Three proposed lower bounds for three attracting masses, 1, 7 and 9

In the 3D continuum (ħ = 1), three particles with masses 1, 7 and 9 have
H = p₁²/2 + p₂²/14 + p₃²/18 − 3/r₁₂ − 1/r₁₃ − 5/r₂₃.
E is the bottom of the spectrum at zero total momentum.
Test these claims.
(a) Pair 23 has at least −1575/32, and particle 1, with reduced mass 16/17, is bound best when the pair is one point, so E ≥ −1575/32 − (16/17)·4²/2.
(b) Replace each −g/r by its tangent in r², −3g/(2d) + gr²/(2d³), with g/d³ = 9mᵢmⱼ. All six modes then have frequency √153, so E ≥ 3√153 − 1.5·(567^(1/3) + 81^(1/3) + 14175^(1/3)).
(c) E is concave in the inverse masses and couplings, so they may be replaced by their means, 79/189 and 3. Hall and Post's bound then gives E ≥ −(9/8)·3²/(79/189).

Final and intermediate bounds are rounded outwards (lower ones down, upper ones up) unless marked otherwise, with their coefficients rounded in the safe direction. Gaps come from the printed bounds.

1. A trial state. Any state's mean energy bounds E from above. Put r₁₂ = x + y, r₁₃ = x + z, r₂₃ = y + z, with volume r₁₂r₁₃r₂₃ dx dy dz. For the weight exp(−αx − βy − γz), let Π = αβγ. In units of 1/Π³, the overlap (the integral of 1) is 2(α + β + γ)(αβ + αγ + βγ) − 4Π, and the integral of 1/r₁₂ is 2α²β² + (α + β + γ)Π. By parts, ψ = e^(−F) has ⟨p²⟩ = ⟨∇²F⟩/2. Take ψ = exp(−r₁₂/2 − r₁₃/2 − 5r₂₃).
ψ² has (α, β, γ) = (2, 11, 11), Π = 242 and overlap 2·24·165 − 4·242 = 6952. 1/r₁₂ gives 2·22² + 5808 = 6776, 1/r₁₃ gives 2·22² + 5808 = 6776 and 1/r₂₃ gives 2·121² + 5808 = 35090.
Then p₁² gives (1/2)·6776 + (1/2)·6776 = 6776, p₂² gives (1/2)·6776 + 5·35090 = 178838 and p₃² gives (1/2)·6776 + 5·35090 = 178838. The kinetic energy is (1/2)·6776 + (1/14)·178838 + (1/18)·178838 = 1644148/63 and the net attraction is 3·6776 + 6776 + 5·35090 = 202554.
Multiplying the exponents by λ gives ⟨H⟩ ≤ 3.7540λ² − 29.136λ. At λ ≈ 3.881, E ≤ −29.136²/(4·3.7540) ≤ −56.53.

2. A bound that holds. Each of these momenta is conjugate to its pair's separation, and is squared using p₁ + p₂ + p₃ = 0:
k₁₂ = 0.98p₁ − p₂/50, k₁₂² = 0.98p₁² + p₂²/50 − 0.0196p₃²
k₁₃ = p₁, k₁₃² = p₁²
k₂₃ = p₂/2 − p₃/2, k₂₃² = −p₁²/4 + p₂²/2 + p₃²/2
The kinetic energy is at least 0.402k₁₂² + 0.137k₁₃² + 0.126k₂₃², term by term:
p₁²: 0.98·0.402 + 0.137 − (1/4)·0.126 ≤ 1/2
p₂²: 0.02·0.402 + (1/2)·0.126 ≤ 1/14
p₃²: −0.0196·0.402 + (1/2)·0.126 ≤ 1/18
As ak² − g/r ≥ −g²/(4a), E ≥ −(9/0.402 + 1/0.137 + 25/0.126)/4 ≥ −57.03.

3. The claims.
(a) comes to −56.75 (rounded down), and is sound. In Jacobi coordinates the kinetic energy has no cross term, and at fixed r₂₃ the outer part can be shared as 3 : 1 between two atoms.
(b) comes to −18.10 (rounded down), and is false: the trial state lies at least 38.43 below it. −1/r is concave in r², so its tangents lie above it, and the number is an upper bound.
(c) comes to −24.23 (rounded down), and is false: the trial state lies at least 32.3 below it. Concavity runs the other way: the symmetric system is the mean of the six relabellings of this one, so its energy is at least E.

Result: −56.75 ≤ E ≤ −56.53. Relative to the trial state's total binding, 56.53, the gaps are 0.88% (shared kinetic energy) and 0.39% (claim (a)).